A spin-1 Coulomb problem with Rashba coupling, in an in-plane Zeeman field

In effective atomic units, H = ½p² + 2(S_xp_y − S_yp_x) − ½S_x − 1/r, with spin-1 matrices S. Enclose E, the second level with even parity under x → −x combined with 2S_x² − 1, in the 2D continuum.

Bounds are rounded outwards (lower ones down, upper ones up). Gaps and percentages come from the printed numbers.

Without the attraction, H₀ has the lowest band ½p² − √((2p_y − 0.5)² + (2p_x)²). At its minimum the spin lies along the field, and the energy is E₀ = −2²/2 − 0.5 = −2.5. Below, a label (m, spin) stands for its normalized projection on the mirror sector, so that m = 0 with +1 has the spinor (|+1⟩ + |−1⟩)/√2.

Giving 0.245p² to the attraction puts its second level in this sector, n = 1/2, at −2/0.49. Then the band of H₀ − 0.245p² starts at −2²/1.02 − 0.5 = −451/102. Together, E ≥ −8.504.

To prove E ≥ ε, show that H − ε has at most one negative eigenvalue. For a share t of the kinetic energy, write H − ε = [t(p² + λ²)/2 − 1/r] + W. The bracket is diagonal in the Sturmians, which are Coulomb functions with the common exponent λ and ⟨1/r⟩ = 1. Its entries are tλn − 1, with n = radial nodes + |m| + ½, so only the first few are negative. If W ≥ 0, then W ≥ WP(PWP)⁻¹PW for any projector P (Aronszajn), and with P on a few Sturmians that leaves a finite matrix. For one function φ, with w = ⟨s, Wφ⟩ on each Sturmian s, the determinant changes sign, so that one negative eigenvalue is lifted, if ⟨φ, Wφ⟩ + Σw²/(tλn − 1) < 0. Sturmians left out of a table have w = 0.

Take t = 0.37, λ = 3 and ε = −5.4. Then the band of H₀ − 0.185p² starts at −2²/1.26 − 0.5 = −463/126. That is at least ε + tλ²/2 = −3.735, so W ≥ 0. For the single Sturmian φ with n, m, spin = 1/2, 0, +1,
  Wφ = [0.945/r + 0.9 + 2(S_xp_y − S_yp_x) − ½S_x]φ.
The table has each operator's element between s and φ at λ = 1. By scaling, w is their sum with the weights 0.9/3 = 0.3, 2 and −0.5/3 ≈ −0.16667, plus 0.945 for s = φ.
s (n, m, spin) | overlap | S_xp_y − S_yp_x | S_x | w | tλn − 1 | w²/(tλn − 1)
1/2, 0, +1 | 1/2 | 0 | 0 | 1.095 | −0.445 | −2.694
1/2, 0, 0 | 0 | 0 | 1/2 | −0.08334 | −0.445 | −0.01561
3/2, 0, +1 | −1/2 | 0 | 0 | −0.1500 | 0.665 | 0.03383
3/2, 0, 0 | 0 | 0 | −1/2 | 0.08334 | 0.665 | 0.010
3/2, 1, 0 | 0 | 1/2 | 0 | 1.000 | 0.665 | 1.504
The last column and ⟨φ, Wφ⟩ = 1.095 add up to −0.067 < 0. That lifts one of the two negative eigenvalues, so E ≥ −5.4.

A mixture φ = Σ c·s does better, at t = 0.28, λ = 3 and ε = −4.71. Then the band of H₀ − 0.14p² starts at −2²/1.44 − 0.5 = −59/18. That covers ε + tλ²/2 = −3.45. With ⟨X⟩ for ⟨s, Xφ⟩ at λ = 3,
  w = ⟨s, Wφ⟩ = 2.16·n·c + 0.21⟨1⟩ + 2⟨S_xp_y − S_yp_x⟩ − 0.5⟨S_x⟩.
s (n, m, spin) | c | ⟨1⟩ | ⟨S_xp_y − S_yp_x⟩ | ⟨S_x⟩ | w | tλn − 1 | w²/(tλn − 1)
1/2, 0, +1 | 5 | 0.8333 | −0.5000 | −0.5000 | 4.825 | −0.58 | −40.14
1/2, 0, 0 | −3 | −0.5000 | 0.7071 | 0.8333 | −2.347 | −0.58 | −9.497
3/2, 0, +1 | 0 | −0.8333 | 0 | 0.5000 | −0.4250 | 0.26 | 0.6947
3/2, 0, 0 | 0 | 0.5000 | 0 | −0.8333 | 0.5217 | 0.26 | 1.047
3/2, 1, +1 | 0 | 0 | 0 | −0.3536 | 0.1768 | 0.26 | 0.12
3/2, 1, 0 | −1 | −0.5000 | 2.500 | 0.3536 | 1.478 | 0.26 | 8.402
3/2, 1, −1 | 1 | 0.50000 | −2.1213 | −0.35355 | −0.7208 | 0.26 | 1.998
5/2, 0, +1 | 0 | 0 | 0.5000 | 0 | 1.000 | 1.1 | 0.9091
5/2, 0, 0 | 0 | 0 | −0.7071 | 0 | −1.414 | 1.1 | 1.818
5/2, 1, +1 | 0 | 0 | 0 | 0.2041 | −0.1021 | 1.1 | 0.0095
5/2, 1, 0 | 0 | 0.2887 | 0 | −0.2041 | 0.1627 | 1.1 | 0.024
5/2, 1, −1 | 0 | −0.2887 | 0 | 0.2041 | −0.1627 | 1.1 | 0.024
5/2, 2, −1 | 0 | 0 | −1.225 | 0 | −2.450 | 1.1 | 5.457
Here Σ cw = 28.97 and the last column sums to −29.13. Their total is negative, so E ≥ −4.71.

Now P takes all Sturmians with n ≤ N. The upper bound is Rayleigh–Ritz's in the same shells, with its own λ, and both are checked in interval arithmetic.
N | functions | λ | t | lower | upper | gap/binding | seconds, given λ
1/2 | 2 | 3 | 0.37 | −5.4 | −1.5 | 2.4 | 0.009
3/2 | 7 | 3 | 0.28 | −4.55 | −3.40 | 0.72 | 0.009
5/2 | 15 | 3 | 0.24 | −4.22 | −4.029 | 0.12 | 0.009
9/2 | 40 | 3 | 0.227 | −4.1107 | −4.1035 | 0.0045 | 0.02
13/2 | 77 | 3 | 0.226 | −4.10680 | −4.10653 | 1.7e-4 | 0.02
19/2 | 155 | 3 | 0.22 | −4.1066606 | −4.1066583 | 1.4e-6 | 0.03
27/2 | 301 | 3 | 0.22 | −4.1066594846 | −4.1066594805 | 2.6e-9 | 0.1
The binding energy obeys 1.6066594805 ≤ E₀ − E ≤ 1.6066594846, and relative gaps use its lower end. The earlier lower bounds fall short of the best upper one by 274% (shared kinetic energy), 80% (one-function projection) and 38% (mixture).

Keeping only the lowest angular momenta, at N = 13/2 and the same λ, with t searched afresh:
max abs(m) | its weight in ψ at N = 27/2 (uncertified) | lower | upper
0 | 0.5433 | −5.3 | −1.4
1 | 0.3588 | −4.38 | −3.53
2 | 0.0955 | −4.1133 | −4.0982
3 | 0.0023 | −4.10687 | −4.10638
4 | 4.0e-5 | −4.10680 | −4.10652

The best Ritz function's moments (uncertified) are ⟨1/r⟩ ≈ 3.90, ⟨r⟩ ≈ 0.507, ⟨S_xp_y − S_yp_x⟩ ≈ −2.41 and ⟨S_x⟩ ≈ −0.506.

Other levels, bounded the same way:
sector | level | lower | upper | level − E ≥ | ≤
odd mirror parity | 1 | −4.2989 | −4.2988 | −0.1923 | −0.1921
even mirror parity | 1 | −5.2321 | −5.2320 | −1.1255 | −1.1253

Varying a factor on the coupling:
factor | E₀ | binding at least | at most
0.3 | −0.68 | 1.0954 | 1.0955
0.7 | −1.48 | 1.3679 | 1.3680
1 | −2.5 | 1.6066 | 1.6067
1.4 | −4.42 | 1.9357 | 1.9358